Consistent marginals for the spin-1 Heisenberg chain with three-site exchange

Each site n ∈ ℤ has a spin Sₙ of length 1 (ħ = 1), and

H = Σₙ [Sₙ·Sₙ₊₁ + 0.5 {Sₙ·Sₙ₊₁, Sₙ₊₁·Sₙ₊₂}],

where braces are an anticommutator. Bound the ground-state energy per site, e, by requiring a cluster's density matrix to look translation invariant.

Gaps and percentages come from the printed, rounded numbers, unless stated otherwise.

On S₁…S₅, sharing each term equally among its copies gives

K = (1/4) (S₁·S₂ + S₂·S₃ + S₃·S₄ + S₄·S₅) + (1/6) ({S₁·S₂, S₂·S₃} + {S₂·S₃, S₃·S₄} + {S₃·S₄, S₄·S₅}),

whose translates add up to H. The lowest sectors of K begin at −1.392 for total spin 0 (6 multiplets), −1.766903 for 1 (15) and −1.425 for 2 (15). So e ≥ −1.7670 (bounds are verified and rounded outwards). Averaged over translations, the true state has the same reduced density matrix (marginal) on S₁…S₄ and S₂…S₅, and minimizing ⟨K⟩ under that condition raises the bound to −1.69521. To see what matters, each row below requires one more operator to have the same mean on all its copies in the cluster. Each was picked for its gain and simplicity, from up to 13 tried at that step. Any last rows that gained almost nothing are left out.

operator | copies' means in the previous optimal density matrix | e ≥ | part of the full gain so far | lost if only this row is dropped (from unrounded values)
{Sₙ·Sₙ₊₁, Sₙ₊₁·Sₙ₊₂} (anticommutator) | −2.36, −2.91, −2.36 | −1.7277 | 55% | 4%
(Sₙ·Sₙ₊₁)² | 2.07, 1.92, 1.92, 2.07 | −1.7148 | 73% | 20%
(Sₙ·Sₙ₊₂)² | 1.81, 1.31, 1.81 | −1.7049 | 87% | 14%
Sₙ·Sₙ₊₂ | −0.973, −1.000, −0.973 | −1.70351 | 88% | 2%

The multipliers of these conditions add terms that cancel between translates. Rounded, they give the certificate

K′ = 0.25 S₁·S₂ + 0.25 S₂·S₃ + 0.25 S₃·S₄ + 0.25 S₄·S₅ + 0.2 {S₁·S₂, S₂·S₃} + 0.1 {S₂·S₃, S₃·S₄} + 0.2 {S₃·S₄, S₄·S₅} + 0.07 (S₁·S₂)² − 0.07 (S₂·S₃)² − 0.07 (S₃·S₄)² + 0.07 (S₄·S₅)² + 0.025 (S₁·S₃)² − 0.05 (S₂·S₄)² + 0.025 (S₃·S₅)² + 0.05 S₁·S₃ − 0.1 S₂·S₄ + 0.05 S₃·S₅.

The lowest sectors of K′ begin at −1.486 for total spin 0, −1.7045 for 1 and −1.538 for 2. So e ≥ −1.7045. The last row's −1.70351 uses the multipliers before rounding, and the full −1.69521 uses all the conditions, in separate certificates.

Matrix-product states of bond dimension χ give e ≤ −1.475 (χ = 2), −1.576 (χ = 4), −1.592 (χ = 8), −1.605 (χ = 16) and −1.607 (χ = 32). The best product state found has −1.000, so the correlation energy is about 0.607. The table's three lower bounds impose no condition, equal means for the terms of H, and equal marginals. The gap from the third to −1.607 is given relative to the correlation energy.

cluster | states | no condition | terms of H | marginals | gap | time
S₁S₂S₃ | 27 | −2 | −2 | −2 | 65% | 0.04 s
S₁…S₄ | 81 | −2.287 | −2 | −2 | 65% | 0.07 s
S₁…S₅ | 243 | −1.7670 | −1.726 | −1.69521 | 15% | 0.1 s
S₁…S₆ | 729 | −1.977 | −1.690 | −1.663 | 9.2% | 0.2 s
S₁…S₇ | 2187 | −1.696 | −1.664 | −1.659 | 8.6% | 3 s

Hence −1.659 ≤ e ≤ −1.607. The lower bound comes from the marginals on S₁…S₇, by a separate certificate that is not printed. On S₁…S₇, operators outside H close 9% of the gap left at −1.664.

uncertified mean | optimum on 5 spins | on 7 | trial state
Sₙ·Sₙ₊₁ | −0.415 | −0.441 | −0.439
{Sₙ·Sₙ₊₁, Sₙ₊₁·Sₙ₊₂} | −2.561 | −2.436 | −2.337
(Sₙ·Sₙ₊₁)² | 1.970 | 1.966 | 1.976
(Sₙ·Sₙ₊₂)² | 1.799 | 1.696 | 1.760
Sₙ·Sₙ₊₂ | −0.985 | −0.905 | −0.875

The optimum has entropy 2.62 bits on S₁…S₅ but 3.08 on S₁…S₄, a drop that no translation-invariant state can have. On S₁…S₇ the drop is 1.4 bits.

With coefficient g on O = {Sₙ·Sₙ₊₁, Sₙ₊₁·Sₙ₊₂}, equal marginals within S₁…S₆ and freshly optimized trial states with χ ≤ 16 give:

g | e ≥ | e ≤ | product state | gap | ⟨O⟩ at the optimum | in the trial state
0.25 | −1.097 | −1.079 | −0.592 | 3.7% | −1.767 | −1.587
0.5 | −1.663 | −1.605 | −1.000 | 9.6% | −2.450 | −2.327
0.75 | −2.290 | −2.203 | −1.500 | 12% | −2.553 | −2.437
1 | −2.933 | −2.818 | −2.000 | 14% | −2.586 | −2.473
1.5 | −4.233 | −4.062 | −3.000 | 16% | −2.609 | −2.499